Bounds on the charge gap of a seven-site cluster with eight bonds in the Hubbard model

The seven sites have one orbital each, and the eight bonds are 1–2–3–4–5, 1–3, 3–5, 3–6 and 3–7. The Hamiltonian is H = −t Σ hᵢⱼ + U Σ nᵢ↑nᵢ↓, where hᵢⱼ = Σσ (c†ᵢσ cⱼσ + h.c.) hops along a bond. Here t = 1 and U = 4, so energies are in units of t.

E(N) is the lowest energy of this finite lattice model with N electrons and any spin. We bound Δ = E(8) + E(6) − 2E(7).

Bounds are rounded outwards (lower ones down, upper ones up). Differences and percentages come from the printed numbers.

The one-electron levels are −2.8558, −1, −0.3216, 0, 1 (twice) and 2.1774, so seven free electrons leave an open shell, with one in the orbital at 0. Site by site, the frontier orbital is (0, 0, 0, 0, 0, 0.71, −0.71) at 0.

energy | N = 6 | N = 7 | N = 8 | second difference
free electrons | −8.3548 | −8.3548 | −8.3548 | 0.0000
least interaction energy | 0 | 0 | 4 | 4
best determinant found (upper bounds) | −4.681 | −2.944 | 0.011 | 1.218
Lanczos vector (upper bounds) | −5.589 | −3.785 | −0.512 | 1.469

The Lanczos vectors have spins 0, 1/2 and 0. To prove Δ > 0, lower bounds on E(6) and E(8) must add up to more than 2×(−3.785) = −7.570. For each N we minimize ⟨H⟩ over moments for which ⟨A†B⟩ is a positive semidefinite matrix and ⟨A†(Σnᵢ − N)⟩ = 0, averaging over the 16 permutations of the sites that preserve H, and verify the dual solution in interval arithmetic. For N = 7 every multiplet has a member with total Sᶻ = ½, so that is fixed too. At odd N, operators that lead to an impossible sector are set to annihilate the state. Rung 0 draws A and B from 1, cᵢσ, nᵢ, nᵢ↑nᵢ↓, cᵢ↑cᵢ↓ and the spins Sᵢ, and each later rung adds a family, all together with adjoints, spin-rotated images and i ↔ j.

rung | added | most moments | seconds | E(6) ≥ | E(7) ≥ | E(8) ≥ | Δ ≥ | Δ ≤
0 | – | 78 | 0.2 | −8.355 | −7.958 | −3.958 | −4.743 | 9.815
1 | nᵢ↓cᵢ↑ on the 7 sites | 108 | 0.2 | −5.971 | −4.572 | −1.572 | 0.027 | 3.043
2 | Sᶻᵢcⱼ↑ + S⁻ᵢcⱼ↓ on the 8 bonds | 203 | 0.4 | −5.649 | −3.940 | −0.837 | 1.084 | 1.779
3 | Sᶻᵢcₖ↑ + S⁻ᵢcₖ↓ on the 13 pairs i, k two bonds apart | 383 | 0.9 | −5.625 | −3.853 | −0.768 | 1.177 | 1.605
4 | c†ᵢσ cⱼσ′ and cᵢσ cⱼσ′ on the 8 bonds | 454 | 1.2 | −5.612 | −3.847 | −0.758 | 1.200 | 1.593
5 | nᵢcⱼ↑ on the 8 bonds | 579 | 2.1 | −5.599 | −3.833 | −0.691 | 1.280 | 1.565
6 | c†ⱼ↓cᵢ↑cᵢ↓ on the 8 bonds | 723 | 2.1 | −5.593 | −3.806 | −0.583 | 1.394 | 1.511
7 | the spin-½ parts of c†cc, one factor per site, on the 15 connected triples | 1240 | 9.6 | −5.590 | −3.789 | −0.535 | 1.445 | 1.477

Rung 1 is the first to prove Δ > 0. By the last, seven electrons are favoured over both 6 and 8 for every chemical potential between −3.785 + 5.590 = 1.805 and −0.535 + 3.785 = 3.250. Rung 5 shows that the determinants' 1.218 is too low. The last brackets on the three energies are 0.001, 0.004 and 0.023 wide, which makes that on Δ 0.032 wide, or 2.2% of the trial states' |Δ|.

Rung 7 gives these bounds when it is told less about the sector.

rung 7 with | E(6) ≥ | E(7) ≥ | E(8) ≥ | Δ ≥ | Δ ≤
no condition on Sᶻ | −5.590 | −3.791 | −0.535 | 1.445 | 1.481
only ⟨Σnᵢ⟩ = N | −5.590 | −3.791 | −0.536 | 1.444 | 1.481

These are some of the last rung's uncertified moments, with the symmetry-averaged trial states' in brackets.

moment | N = 6 | N = 7 | N = 8
⟨n₁⟩ | 0.855 (0.855) | 0.961 (0.960) | 1.145 (1.144)
⟨n₃⟩ | 0.755 (0.755) | 1.031 (1.032) | 1.137 (1.137)
⟨n₆⟩ | 0.912 (0.912) | 1.063 (1.063) | 1.142 (1.143)
Σ⟨nᵢ↑nᵢ↓⟩ | 0.382 (0.382) | 0.659 (0.661) | 1.357 (1.367)

Around other electron numbers, rung 7 gives:

N | E(N) ≥ | E(N) ≤ | Δ ≥ | trial Δ | Δ ≤
3 | −5.758 | −5.757 | – | – | –
4 | −5.841 | −5.837 | 0.191 | 0.195 | 0.203
5 | −5.725 | −5.722 | 0.013 | 0.018 | 0.024
6 | −5.590 | −5.589 | 1.664 | 1.671 | 1.673
7 | −3.789 | −3.785 | 1.445 | 1.469 | 1.477
8 | −0.535 | −0.512 | 0.225 | 0.232 | 0.278
9 | 2.990 | 2.993 | 0.227 | 0.251 | 0.257
10 | 6.748 | 6.749 | 1.128 | 1.132 | 1.134
11 | 11.636 | 11.637 | – | – | –